Ternary alloy on the chain: how to share the energy among clusters

The infinite chain has a site at every integer x, and R is the distance between two sites. Each site holds an atom X, Y or Z. An X or Y has the energy −μ, and a pair of them has V, labelled by its symmetry class and species. Z has no energy.

class | R² | example | pairs per site
1 | 1 | 0 to 1 | 1
2 | 4 | 0 to 2 | 1

Bound the ground-state energy per site, E₀, for (V₁_XX, V₁_YY, V₁_XY, V₂_XX, V₂_YY, V₂_XY, μ_X, μ_Y) = (3, 3, −1, −1, 3, 2, 3, 1), (8, −2, 2, 3, 3, −2, 3, 2) and (8, 3, −4, 8, 6, 7, 5, 8).

With θ and P the fractions of sites and of ordered pairs that hold those species, the energy per site is E = V₁_XX P₁_XX + V₁_YY P₁_YY + 2V₁_XY P₁_XY + V₂_XX P₂_XX + V₂_YY P₂_YY + 2V₂_XY P₂_XY − μ_X θ_X − μ_Y θ_Y. If a cluster's energy ε averages to E over its symmetry images, then E₀ ≥ min ε. Equal shares divide each coefficient by the number of such terms in the cluster. Optimized shares, from a linear program, move weight between terms that are congruent under the lattice's symmetries. Consistent marginals also allow differences of congruent products that are not in H, which average to zero too. Every bound is checked exactly on all states. The clusters need not be nested, and a site's letter also stands for its value.

sites | cluster | terms in θ_X, θ_Y, P₁_XX, P₁_YY, P₁_XY, P₂_XX, P₂_YY, P₂_XY | states up to symmetry
3 | a at 0, b at 1, c at 2 | 3, 3, 2, 2, 4, 1, 1, 2 | 18
4 | a at −1, b at 0, c at 1, d at 2 | 4, 4, 3, 3, 6, 2, 2, 4 | 45
5 | a at −1, b at 0, c at 1, d at 2, e at 3 | 5, 5, 4, 4, 8, 3, 3, 6 | 135
7 | a at −2, b at −1, c at 0, d at 1, e at 2, f at 3, g at 4 | 7, 7, 6, 6, 12, 5, 5, 10 | 1134

The 3-site cluster can be checked by hand. The table below lists its states up to symmetry, with their sums of the terms in θ_X, θ_Y, P₁_XX, P₁_YY, P₁_XY, P₂_XX, P₂_YY, P₂_XY, and their energies.
For (3, 3, −1, −1, 3, 2, 3, 1), equal shares for (θ_X, θ_Y, P₁_XX, P₁_YY, P₁_XY, P₂_XX, P₂_YY, P₂_XY) are (−1, −1/3, 3/2, 3/2, −1/2, −1, 3, 2), which gives ε₁ ≥ −13/3. Adding (1/8)(aˣ + cˣ) − (1/4)bˣ − (2/3)(aʸbˣ + bˣcʸ) + (2/3)(aˣbʸ + bʸcˣ) (aˣ is 1 if a holds X, and otherwise 0), which averages to 0, gives ε₁′ ≥ −11/4.
For (8, −2, 2, 3, 3, −2, 3, 2), equal shares are (−1, −2/3, 4, −1, 1, 3, 3, −2), which gives ε₂ ≥ −13/3. Adding (1/2)(aˣ + cˣ) − bˣ + (5/12)(aʸ + cʸ) − (5/6)bʸ − (3/2)(aʸbˣ + bˣcʸ) + (3/2)(aˣbʸ + bʸcˣ), which averages to 0, gives ε₂′ ≥ −11/4.
For (8, 3, −4, 8, 6, 7, 5, 8), equal shares are (−5/3, −8/3, 4, 3/2, −2, 8, 6, 7), which gives ε₃ ≥ −19/3. Adding −(23/15)(aˣ + cˣ) + (46/15)bˣ − (29/15)(aʸ + cʸ) + (58/15)bʸ + (3/5)(aʸbˣ + bˣcʸ) − (3/5)(aˣbʸ + bʸcˣ), which averages to 0, gives ε₃′ ≥ −23/5.

abc | sums of its terms | 6ε₁ | 24ε₁′ | 3ε₂ | 4ε₂′ | 6ε₃ | 10ε₃′
ZZZ | 0, 0, 0, 0, 0, 0, 0, 0 | 0 | 0 | 0 | 0 | 0 | 0
ZZX | 1, 0, 0, 0, 0, 0, 0, 0 | −6 | −21 | −3 | −2 | −10 | −32
ZZY | 0, 1, 0, 0, 0, 0, 0, 0 | −2 | −8 | −2 | −1 | −16 | −46
ZXZ | 1, 0, 0, 0, 0, 0, 0, 0 | −6 | −30 | −3 | −8 | −10 | 14
ZXX | 2, 0, 1, 0, 0, 0, 0, 0 | −3 | −15 | 6 | 6 | 4 | 22
ZXY | 1, 1, 0, 0, 1, 0, 0, 0 | −11 | −66 | −2 | −11 | −38 | −46
ZYZ | 0, 1, 0, 0, 0, 0, 0, 0 | −2 | −8 | −2 | −6 | −16 | 12
ZYX | 1, 1, 0, 0, 1, 0, 0, 0 | −11 | −25 | −2 | 2 | −38 | −46
ZYY | 0, 2, 0, 1, 0, 0, 0, 0 | 5 | 20 | −7 | −11 | −23 | −19
XZX | 2, 0, 0, 0, 0, 1, 0, 0 | −18 | −66 | 3 | 8 | 28 | 16
XZY | 1, 1, 0, 0, 0, 0, 0, 1 | 4 | 19 | −11 | −11 | 16 | −8
XXX | 3, 0, 2, 0, 0, 1, 0, 0 | −6 | −24 | 24 | 32 | 66 | 110
XXY | 2, 1, 1, 0, 1, 0, 0, 1 | 4 | −3 | 1 | −5 | 18 | 32
XYX | 2, 1, 0, 0, 2, 1, 0, 0 | −26 | −66 | 7 | 22 | −12 | −24
XYY | 1, 2, 0, 1, 1, 0, 0, 1 | 8 | 51 | −13 | −11 | −3 | −7
YZY | 0, 2, 0, 0, 0, 0, 1, 0 | 14 | 56 | 5 | 10 | 4 | −32
YXY | 1, 2, 0, 0, 2, 0, 1, 0 | 2 | −30 | 8 | −2 | −30 | −46
YYY | 0, 3, 0, 2, 0, 0, 1, 0 | 30 | 120 | −3 | −4 | 6 | 10

For (3, 3, −1, −1, 3, 2, 3, 1), take species Y where x ≡ 0 mod 4; species Z for 2; otherwise species X (4-site cell). Its moments (θ_X, θ_Y, P₁_XX, P₁_YY, P₁_XY, P₂_XX, P₂_YY, P₂_XY) are (1/2, 1/4, 0, 0, 1/4, 1/2, 0, 0), so E₀ ≤ −11/4. The table gives a lowest state of each cluster under equal shares, and its lower bounds. Gaps, in brackets, are relative to the ordering energy (a uniformly random configuration’s energy minus this one’s), −2/9 + 11/4 = 91/36. Consistent marginals gain nothing over optimized shares on these clusters.

sites | lowest state | equal | optimized
3 | XYX | −13/3 (63%) | −11/4
4 | ZXYX | −35/12 (6.6%) | −11/4
5 | XZXYX | −19/6 (16%) | −11/4
7 | XYXZXYX | −49/15 (20%) | −11/4

So E₀ = −11/4. On 3 sites equal shares pick XYX, which, averaged over the cluster's symmetries, gives ⟨aˣbʸ⟩ = 1 but ⟨aʸbˣ⟩ = 0, although these are congruent.

For (8, −2, 2, 3, 3, −2, 3, 2), take species X where x ≡ 0 mod 4; species Z for 1; otherwise species Y (4-site cell). Its moments are (1/4, 1/2, 0, 1/4, 1/8, 0, 0, 1/4), so E₀ ≤ −11/4. Gaps, in brackets, are relative to the ordering energy, −1/3 + 11/4 = 29/12. Consistent marginals gain nothing over optimized shares on these clusters.

sites | lowest state | equal | optimized
3 | XYY | −13/3 (66%) | −11/4
4 | XYYX | −23/6 (45%) | −11/4
5 | XZYYX | −10/3 (24%) | −11/4
7 | XYYZXYY | −16/5 (19%) | −11/4

So E₀ = −11/4.

For (8, 3, −4, 8, 6, 7, 5, 8), take species X where x ≡ 0 mod 5; species Y for 1, 4; otherwise species Z (5-site cell). Its moments are (1/5, 2/5, 0, 0, 1/5, 0, 1/5, 0), so E₀ ≤ −23/5. Gaps, in brackets, are relative to the ordering energy, −8/9 + 23/5 = 167/45. Consistent marginals gain nothing over optimized shares on these clusters.

sites | lowest state | equal | optimized
3 | ZXY | −19/3 (47%) | −23/5
4 | ZYXY | −59/12 (8.5%) | −23/5
5 | XYZZY | −26/5 (16%) | −23/5
7 | XYZZYXY | −198/35 (28%) | −23/5

So E₀ = −23/5. On 3 sites equal shares pick ZXY, which gives ⟨bˣ⟩ = 1 but ⟨aˣ⟩ = 0.

The linear programs for the two largest clusters took 0.07 s on 5 sites and 0.7 s on 7 sites.